Density-matrix bounds for H₂GeNH as it twists about Ge–N, (8e, 7o)

The model geometry is planar Cs, with these bond lengths in Å: Ge–N 1.70; N–H1 1.02; Ge–H2 1.53; Ge–H3 1.55. Angles: H2–Ge–N 117°, H3–Ge–N 130°, H1–N–Ge 114°. Dihedral: H2–Ge–N–H1 180°. From there the two halves turn rigidly about Ge–N, until the dihedral H1–N–Ge–H2 is θ = 180°, 160°, 140°, 125°, 110°, 100° and 90°. At each point H is the Coulomb Hamiltonian of 8 electrons in the 7 natural orbitals of a singlet CASSCF/cc-pVDZ solution, with 17 inner orbitals kept full. This finite model is defined by its integrals in double precision, and its lower bounds say nothing about the continuum.

Orbitals at 180° (main atomic weights):
1: σ(Ge–N, N–H1); N 2s 72%, N 2p 15%
2: σ(N–H1); N 2p 57%, H1 1s 36%
3: σ(Ge–N); N 2p 67%, Ge 4p 19%
4: π(Ge–N); N 2p 63%, Ge 4p 36%
5: π*(Ge–N); Ge 4p 58%, N 2p 36%
6: σ*(Ge–N); N 2p 26%, Ge 4s 26%, Ge 4p 24%, non-valence 11%
7: σ*(N–H1); H1 1s 53%, N 2p 30%

E(θ) is H's lowest singlet eigenvalue, in millihartree (mEh) from −2131.452 hartree. The correlation energy will mean its depth below the restricted Hartree–Fock solution of H that is reached from Φ, the closed-shell determinant of these orbitals with most weight in that state. How do the lower bounds hold up along this path, and do MP2 or coupled cluster fall below them?

Energy bounds are rounded outwards (lower ones down, upper ones up), and MP2, CCSD and CCSD(T) energies towards E. The bounds' gaps, and the percentages that follow, come from the printed numbers.

⟨H⟩ is linear in the one- and two-electron density matrices (the moments), so its minimum under conditions that every state obeys is a lower bound, here certified in interval arithmetic. The minimizing moments are called the optimum. With annihilators a, occupations n = a†a and their total N, ⟨B†B⟩ ≥ 0 for any linear combination B of monomials aa (D), a†a† (Q) or a†a (G). For aaa (T1) or a†aa (T2), the three-electron terms cancel in ⟨B†B + BB†⟩ ≥ 0. The moments are spin-invariant, and obey the sum rules ⟨X(N − 8)⟩ = ⟨XS_z⟩ = 0 for X = 1 or a†a.

Full CI gives the trial state Ψ, which is numerically exact, so the gaps below are the lower bounds' own slack.
θ | natural occupations | weight of Φ | correlation energy | E ≤
180° | 2.00 1.98 1.96 1.92 0.08 0.04 0.02 | 0.93 | 104 | −103.668
160° | 2.00 1.98 1.96 1.92 0.08 0.04 0.02 | 0.93 | 104 | −100.176
140° | 2.00 1.98 1.96 1.92 0.08 0.04 0.02 | 0.93 | 104 | −90.238
125° | 2.00 1.98 1.96 1.93 0.07 0.04 0.02 | 0.93 | 103 | −79.623
110° | 2.00 1.98 1.96 1.93 0.07 0.04 0.02 | 0.94 | 100 | −68.106
100° | 2.00 1.98 1.97 1.94 0.06 0.03 0.03 | 0.94 | 100 | −63.406
90° | 2.00 1.97 1.97 1.94 0.06 0.03 0.03 | 0.94 | 99.4 | −60.746

Lower bounds, with each gap as a share of the correlation energy:
θ | DQ | DQG | DQG+T1 | DQG+T1+T2
180° | −544 (423%) | −110.26 (6.3%) | −107.14 (3.3%) | −104.166 (0.48%)
160° | −542 (425%) | −106.79 (6.4%) | −103.66 (3.4%) | −100.674 (0.48%)
140° | −536 (429%) | −96.87 (6.4%) | −93.74 (3.4%) | −90.734 (0.48%)
125° | −529 (436%) | −86.18 (6.4%) | −83.09 (3.4%) | −80.110 (0.47%)
110° | −530 (462%) | −74.09 (6.0%) | −71.46 (3.4%) | −68.562 (0.46%)
100° | −548 (485%) | −67.99 (4.6%) | −66.29 (2.9%) | −63.825 (0.42%)
90° | −546 (488%) | −65.27 (4.6%) | −63.58 (2.9%) | −61.153 (0.41%)
mean seconds | 0.2 | 0.3 | 0.6 | 5.4

Next is the DQG optimum, uncertified. An eigenvalue is the least value of a condition's mean square over B with coefficients of norm 1 (– if above −10⁻⁵).
θ | DQG gap | largest difference from Ψ's occupations | T1 eigenvalue | T2 eigenvalue | gap closed by T1
180° | 6.592 | 0.011 | −0.0035 | −0.0052 | 47%
160° | 6.614 | 0.011 | −0.0037 | −0.0053 | 47%
140° | 6.632 | 0.011 | −0.0039 | −0.0055 | 47%
125° | 6.557 | 0.011 | −0.0041 | −0.0057 | 47%
110° | 5.984 | 0.0095 | −0.0038 | −0.0054 | 44%
100° | 4.584 | 0.0076 | −0.0037 | −0.0056 | 37%
90° | 4.524 | 0.0076 | −0.0037 | −0.0057 | 37%

At 180°, Ψ has the leading weights |2222000⟩ 0.932, |2220200⟩ 0.026, |2211110⟩ 0.016 (digits are occupations of that point's natural orbitals, in order). The DQG optimum violates T1, for example on orbitals 2 [σ(N–H1)], 4 [π(Ge–N)], 5 [π*(Ge–N)] and 7 [σ*(N–H1)]. Take B₁ = a₅↑a₂↓a₂↑, B₂ = a₇↑a₄↑a₂↓ and B₃ = a₇↑a₄↓a₂↑ (braces are anticommutators).
rounded mean of | Ψ | DQG
{B₁†, B₁} = n₂↑n₂↓n₅↑ + (1−n₂↑)(1−n₂↓)(1−n₅↑) = 1 − n₂↑ − n₂↓ − n₅↑ + n₂↑n₂↓ + n₂↑n₅↑ + n₂↓n₅↑ | 0.0427 | 0.0476
{B₂†, B₂} = n₂↓n₄↑n₇↑ + (1−n₂↓)(1−n₄↑)(1−n₇↑) | 0.0054 | 0.0039
{B₃†, B₃} = n₂↑n₄↓n₇↑ + (1−n₂↑)(1−n₄↓)(1−n₇↑) | 0.0011 | 0.0001
{B₁†, B₂} = −[n₂↓ + (1−n₂↓)]a†₂↑a†₅↑a₇↑a₄↑ = −a†₂↑a†₅↑a₇↑a₄↑ | −0.0131 | −0.0145
{B₁†, B₃} = [n₂↑ + (1−n₂↑)]a†₂↓a†₅↑a₇↑a₄↓ = a†₂↓a†₅↑a₇↑a₄↓ | 0.0043 | 0.0056
{B₂†, B₃} = [n₇↑ + (1−n₇↑)]a†₂↓a†₄↑a₄↓a₂↑ = a†₂↓a†₄↑a₄↓a₂↑ | −0.0012 | −0.0004
For B = B₁ + 2B₂ − 2B₃, the last column gives ⟨B†B + BB†⟩ = 0.0476 + 4×0.0039 + 4×0.0001 − 4×0.0145 − 4×0.0056 + 8×0.0004 = −0.0136, against 0.0087 in Ψ. Alone, this 3×3 block gives E ≥ −110.17, closing 1.4% of the gap.

That optimum also violates T2, for example on orbitals 2 [σ(N–H1)], 4 [π(Ge–N)], 5 [π*(Ge–N)] and 7 [σ*(N–H1)]. Take B₁ = a†₄↓a₂↓a₂↑ and B₂ = a†₅↓a₇↓a₂↑.
rounded mean of | Ψ | DQG
{B₁†, B₁} = n₂↑n₂↓(1−n₄↓) + (1−n₂↑)(1−n₂↓)n₄↓ = n₄↓ + n₂↑n₂↓ − n₂↑n₄↓ − n₂↓n₄↓ | 0.0420 | 0.0447
{B₂†, B₂} = n₂↑(1−n₅↓)n₇↓ + (1−n₂↑)n₅↓(1−n₇↓) | 0.0055 | 0.0032
{B₁†, B₂} = [n₂↑ + (1−n₂↑)]a†₂↓a†₅↓a₇↓a₄↓ = a†₂↓a†₅↓a₇↓a₄↓ | 0.0131 | 0.0145
In the last column the cross term's size exceeds the Cauchy–Schwarz limit √(0.0447×0.0032) = 0.0120. For B = B₁ − 3B₂, ⟨B†B + BB†⟩ = 0.0447 + 9×0.0032 − 6×0.0145 = −0.0135, against 0.0129 in Ψ. Alone, this 2×2 block gives E ≥ −110.17, closing 1.4% of the gap.

At 140°, where the DQG gap is largest in mEh, Ψ has the leading weights |2222000⟩ 0.933, |2220200⟩ 0.026, |2211110⟩ 0.015. The DQG optimum violates T2, for example on orbitals 2 [σ(N–H1)], 4 [π(Ge–N)], 5 [π*(Ge–N)] and 7 [σ*(N–H1)]. Take B₁ = a†₄↓a₂↓a₂↑ and B₂ = a†₅↓a₇↓a₂↑.
rounded mean of | Ψ | DQG
{B₁†, B₁} = n₂↑n₂↓(1−n₄↓) + (1−n₂↑)(1−n₂↓)n₄↓ = n₄↓ + n₂↑n₂↓ − n₂↑n₄↓ − n₂↓n₄↓ | 0.0413 | 0.0440
{B₂†, B₂} = n₂↑(1−n₅↓)n₇↓ + (1−n₂↑)n₅↓(1−n₇↓) | 0.0058 | 0.0036
{B₁†, B₂} = [n₂↑ + (1−n₂↑)]a†₂↓a†₅↓a₇↓a₄↓ = a†₂↓a†₅↓a₇↓a₄↓ | 0.0133 | 0.0146
In the last column the cross term's size exceeds the Cauchy–Schwarz limit √(0.0440×0.0036) = 0.0126. For B = B₁ − 3B₂, ⟨B†B + BB†⟩ = 0.0440 + 9×0.0036 − 6×0.0146 = −0.0112, against 0.0137 in Ψ. Alone, this 2×2 block gives E ≥ −96.81, closing 0.9% of the gap.

That optimum also violates T1, for example on orbitals 2 [σ(N–H1)], 3 [σ(Ge–N)] and 7 [σ*(N–H1)]. For B = a₇↑a₃↑a₂↑, {B†, B} = n₂↑n₃↑n₇↑ + (1−n₂↑)(1−n₃↑)(1−n₇↑) = 1 − n₂↑ − n₃↑ − n₇↑ + n₂↑n₃↑ + n₂↑n₇↑ + n₃↑n₇↑ has the mean 0.0007 in Ψ, but −0.0006 in that optimum. Alone, this inequality gives E ≥ −96.85, closing 0.3% of the gap.

At 90°, Ψ has the leading weights |2222000⟩ 0.943, |2220200⟩ 0.018, |2211110⟩ 0.011. The DQG optimum violates T1, for example on orbitals 2 [σ(Ge–N)], 4 [π(Ge–N)], 5 [π*(Ge–N)] and 7 [σ*(Ge–N)]. Take B₁ = a₇↑a₅↑a₂↓ and B₂ = a₅↓a₅↑a₄↑.
rounded mean of | Ψ | DQG
{B₁†, B₁} = n₂↓n₅↑n₇↑ + (1−n₂↓)(1−n₅↑)(1−n₇↑) = 1 − n₂↓ − n₅↑ − n₇↑ + n₂↓n₅↑ + n₂↓n₇↑ + n₅↑n₇↑ | 0.0057 | 0.0054
{B₂†, B₂} = n₄↑n₅↑n₅↓ + (1−n₄↑)(1−n₅↑)(1−n₅↓) | 0.0010 | −0.0002
{B₁†, B₂} = [n₅↑ + (1−n₅↑)]a†₂↓a†₇↑a₅↓a₄↑ = a†₂↓a†₇↑a₅↓a₄↑ | −0.0008 | −0.0026
The last column's −0.0002 for B₂ is already impossible, and the cross term makes it worse. For B = B₁ + 2B₂, ⟨B†B + BB†⟩ = 0.0054 − 4×0.0002 − 4×0.0026 = −0.0058, against 0.0065 in Ψ. Alone, this 2×2 block, the better of two tried, gives E ≥ −65.22, closing 1.1% of the gap.

MP2, CCSD (iterated from the CISD amplitudes) and CCSD(T) are floating-point values for the same H, on the restricted Hartree–Fock solution that Φ relaxes to.
θ | HOMO–LUMO gap (hartree) | MP2 | CCSD | CCSD(T)
180° | 0.60 | −95.9 | −102.54 | −102.75
160° | 0.59 | −92.5 | −99.04 | −99.26
140° | 0.59 | −82.8 | −89.07 | −89.32
125° | 0.60 | −72.8 | −78.42 | −78.71
110° | 0.63 | −63.2 | −66.88 | −67.21
100° | 0.66 | −60.9 | −62.16 | −62.53
90° | 0.67 | −58.1 | −59.52 | −59.90
All the values shown lie above the upper bounds, and so above E.

One point's lower bound and another's upper bound enclose E(90°) − E(180°), which the trial energies put at 42.922.
conditions | at least | at most | width over that
DQG | −65.27 − (−103.668) = 38.398 | −60.746 − (−110.26) = 49.514 | 26%
DQG+T1 | −63.58 − (−103.668) = 40.088 | −60.746 − (−107.14) = 46.394 | 15%
DQG+T1+T2 | −61.153 − (−103.668) = 42.515 | −60.746 − (−104.166) = 43.42 | 2.1%
DQG+T1 proves that 180° is the lowest of these points in this orbital space, whereas DQG cannot rule out 160°.